Randomly cut springs in a harmonic stacked kagome lattice: the zero-point energy

Atoms of mass 1 on the infinite stacked kagome lattice (kagome layers directly above one another) have one displacement x each. A site has 4 in-plane bonds and 2 interlayer bonds. A bond costs ½K(x_i − x_j)², with K = 10 (in-plane) and 1 (interlayer). Independently, with probability 1/2, each bond is removed.
Bound the quantum ground-state energy per atom, e, with ħ = 1.

Bounds and ranges, including those in percent, are rounded outwards (lower ends down, upper ends up). Gaps and other percentages come from the printed bounds.

Let ξ = 1 or 0 be the factor on a bond's stiffness, so that ξ_k = ⟨ξᵏ⟩ = 1/2 for every k ≥ 1. With D the force-constant matrix in mass-weighted coordinates, e = ½ tr √D per atom. This is 3.1099 to 3.1101 if every ξ = 1, and 0 if every ξ = 0. It is jointly concave in the ξ's and, as a trace norm, jointly convex in their square roots. By Jensen's inequality, the uniform crystal with ξ = 1/2 gives e ≤ 2.200, and that with ξ = 1/4 = ⟨√ξ⟩² gives e ≥ 1.554. The latter is also the energy of two pure domains, up to rounding.

At most μ₀ = 1 mode per atom can have ω > 0. The moments μ_k = tr Dᵏ per atom are sums over closed walks on the springs. Staying on one has the weight K(1/m_i + 1/m_j), and stepping to another at the same atom ±K/m. Using one bond j times brings a factor ξ_j:
μ₁ = 42ξ₁ = 21
μ₂ = 804ξ₂ + 1362ξ₁² = 1485/2
μ₃ = 16008ξ₃ + 77292ξ₁ξ₂ + 27440ξ₁³ = 30757
μ₄ = 320016ξ₄ + 2049312ξ₁ξ₃ + 1094418ξ₂² + 3419524ξ₁²ξ₂ + 96000ξ₁⁴ = 1379381

Now 2e sums ω over the modes, and μ_k sums ω²ᵏ. By Hölder's inequality, e ≤ ½√(μ₀μ₁) ≤ 2.2913 and e ≥ ½√(μ₁³/μ₂) ≥ 1.7658. Polynomials that are nonnegative for ω ≥ 0 and have no odd power beyond ω, summed over the modes, do better:
(ω − 3)²(ω − 7)²(ω² + 20ω + 121) = ω⁶ − 137ω⁴ + 9223ω² − 42000ω + 53361 ≥ 0, so 84000e ≤ 53361μ₀ + 9223μ₁ − 137μ₂ + μ₃, or e ≤ 2.0962.
ω(ω − 4)²(ω − 7)²(149ω³ + 3278ω² + 25589ω + 74536) = 149ω⁸ − 20154ω⁶ + 987029ω⁴ − 25852400ω² + 58436224ω ≥ 0, so 116872448e ≥ 25852400μ₁ − 987029μ₂ + 20154μ₃ − 149μ₄, or e ≥ 1.9198.

Such polynomials with n double roots need the moments up to μ_2n, and the best roots are Gauss nodes. The moments are exact, from an expansion in the fluctuations of ξ with the listed number of terms.
n | μ_2n/μ_(2n−1) | terms | e ≥ | e ≤ | gap/upper bound | seconds from n − 1 to n
2 | 44.8 | 246 | 1.921 | 2.091 | 8.1% | 0.004
3 | 48.8 | 2920 | 1.971 | 2.054 | 4.0% | 0.01
4 | 51.1 | 33485 | 1.993 | 2.041 | 2.4% | 0.1
5 | 52.7 | 376623 | 2.0053 | 2.0351 | 1.5% | 2
In all, 2.0053 ≤ e ≤ 2.0351.

The random mixture lies 28.9% to 30.9% above two pure domains. At other probabilities, with n = 4:
probability | μ₁ | μ₂ | e ≥ | e ≤ | excess over domains
0.1 | 37.8 | 1826.82 | 2.9201 | 2.9292 | 4.3% to 4.7%
0.25 | 31.5 | 1369.125 | 2.6158 | 2.6314 | 12.1% to 12.9%
0.75 | 10.5 | 286.125 | 1.141 | 1.195 | 46.7% to 53.8%
0.9 | 4.2 | 94.02 | 0.4921 | 0.5029 | 58.2% to 61.8%